Order of two Bloch levels at Γ in a rectangular lattice with plane group p2mg

A particle in the infinite continuum has H = −∇² + V, with

V = 0.5 C₁ + 0.5 C₂
C₁ = cos y
C₂ = sin x sin y

The coordinates are the phases bᵢ·r of the cell's reciprocal basis, so ∇² = ∂x² + 1.5∂y², with energies in units of ħ²b₁²/2m. Reciprocal vectors G = (h, j) have integer entries, and |G|² = h² + 1.5j².

At Bloch vector k = (0, 0), sector A is odd under (x, y) → (−x + π, y) and (x + π, −y). Sector B is even under (−x + π, y), and odd under (x + π, −y). Bound their lowest levels, E_A and E_B, and Δ = E_B − E_A.

Bounds are rounded outwards (lower ones down, upper ones up). Percentages, and bounds on Δ for this V, come from the printed numbers.

Term by term V ≥ −(0.5×1 + 0.5×1) = −1, and subdividing the cell proves V ≥ v = −0.708.

Sector A has symmetrized waves of kinetic energy 1, 2.5, 5.5, …, of which five are needed.

function | kinetic energy t | mean square
f₁ = cos x | 1 | 1/2
f₂ = cos x cos y | 2.5 | 1/4
f₃ = sin 2x sin y | 5.5 | 1/4
f₄ = cos x cos 2y | 7 | 1/4
f₅ = sin 2x sin 2y | 10 | 1/4

C₁f₁ = f₂
C₂f₁ = (1/2) f₃
Vf₁ = 0.5 f₂ + 0.25 f₃
C₁f₂ = (1/2) f₁ + (1/2) f₄
C₂f₂ = (1/4) f₅
Vf₂ = 0.25 f₁ + 0.25 f₄ + 0.125 f₅

So f₁ has energy θ = 1, and squared couplings (after normalization) w₂ = 0.5²/2 = 0.125 and w₃ = 0.25²/2 = 0.03125. Orthogonal to f₁ and f₂, H ≥ t + v ≥ 5.5 − 0.708 = 4.792. So E = 0.912 is a lower bound if the Schur complement of H − E on f₁ and f₂ is nonnegative. Each other function lowers that by at most the product of its couplings over t + v − E, which leaves 1/2 × [[a, b], [b, c]], with
a = 0.088 − 0.03125/3.88 ≥ 0.0799
c = 0.794 − 0.03125/5.38 − 0.0078125/8.38 ≥ 0.7872
b = 0.25
As a > 0 and ac ≥ b², E_A ≥ 0.912. From above, f₁ + u f₂ has energy (1 + 0.5 u + 1.25 u²)/(1 + 0.5 u²), and u = −0.32 gives E_A ≤ 0.921.

Sector B starts at t = 1, 1.5, 2.5, …, of which six are needed.

function | t | mean square
g₁ = sin x | 1 | 1/2
g₂ = sin y | 1.5 | 1/2
g₃ = sin x cos y | 2.5 | 1/4
g₄ = cos 2x sin y | 5.5 | 1/4
g₅ = sin 2y | 6 | 1/2
g₆ = sin x cos 2y | 7 | 1/4

C₁g₁ = g₃
C₂g₁ = (1/2) g₂ − (1/2) g₄
Vg₁ = 0.25 g₂ + 0.5 g₃ − 0.25 g₄
C₁g₂ = (1/2) g₅
C₂g₂ = (1/2) g₁ − (1/2) g₆
Vg₂ = 0.25 g₁ + 0.25 g₅ − 0.25 g₆

Here θ = 1, and w₂ = 0.25² = 0.0625, w₃ = 0.5²/2 = 0.125 and w₄ = 0.25²/2 = 0.03125. Keeping g₁ and g₂, with E = 0.779 below 2.5 − 0.708:
a = 0.221 − 0.125/1.013 − 0.03125/4.013 ≥ 0.0898
c = 0.721 − 0.0625/4.513 − 0.03125/5.513 ≥ 0.7014
b = 0.25
As a > 0 and ac ≥ b², E_B ≥ 0.779. From above, g₁ + u g₂ has energy (1 + 0.5 u + 1.5 u²)/(1 + u²), and u = −0.41 gives E_B ≤ 0.897.

So far −0.142 ≤ Δ ≤ −0.015, which already puts B lower. Now let P project on a sector's n functions of least kinetic energy, listed above or not. Ritz's upper bound ignores the rest. Schur's lower bound keeps the couplings to them, but lowers V to −0.708 among them. Aronszajn's lowers W = V + 0.708 ≥ 0 to WP(PWP)⁻¹PW, and also bounds the second level, which Temple's inequality needs.

sector | n | Ritz (upper) | Schur | Aronszajn | Temple | (upper − best lower)/splitting | time
A | 1 | 1.00 | 0.85 | 0.87 | 0.85 | 143% | 4 ms
A | 3 | 0.91436 | 0.91372 | 0.91373 | 0.91200 | 0.69% | 3 ms
A | 7 | 0.9137912 | 0.9137890 | 0.9137891 | 0.9137737 | 0.0023% | 3 ms
A | 16 | 0.91378920 | 0.91378919 | 0.91378919 | 0.91378919 | 1.1×10⁻⁵% | 10 ms
B | 1 | 1.00 | 0.58 | 0.66 | −2.69 | 374% | 3 ms
B | 3 | 0.8316 | 0.8215 | 0.8219 | 0.7749 | 11% | 3 ms
B | 7 | 0.82308 | 0.82293 | 0.82294 | 0.82150 | 0.15% | 3 ms
B | 16 | 0.82294704 | 0.82294703 | 0.82294703 | 0.82294698 | 1.1×10⁻⁵% | 4 ms

Hence −0.09084217 ≤ Δ ≤ −0.09084215, and B is lower. Among all the levels at this k (uncertified), E_A is band 3 and E_B is band 2.

First-order perturbation theory gives Δ = 0, missing the splitting. Second order gives 1 − 0.125/1.5 − 0.03125/4.5 ≈ 0.9097 for A, which is provably too low, by about 4.5% of |Δ|. For B it gives 1 − 0.0625/0.5 − 0.125/1.5 − 0.03125/4.5 ≈ 0.7847, which is provably too low, by about 42% of |Δ|.

With λV in place of V, the two unrounded second-order sums predict Δ ≈ −0.125 λ².

λ | predicted | certified Δ
−1 | −0.125 | [−0.0909, −0.0908]
0.25 | −0.00781 | [−0.00761, −0.00760]
0.5 | −0.0313 | [−0.0283, −0.0282]
1 | −0.125 | [−0.0909, −0.0908]
2 | −0.500 | [−0.229, −0.228]
4 | −2.00 | [−0.468, −0.467]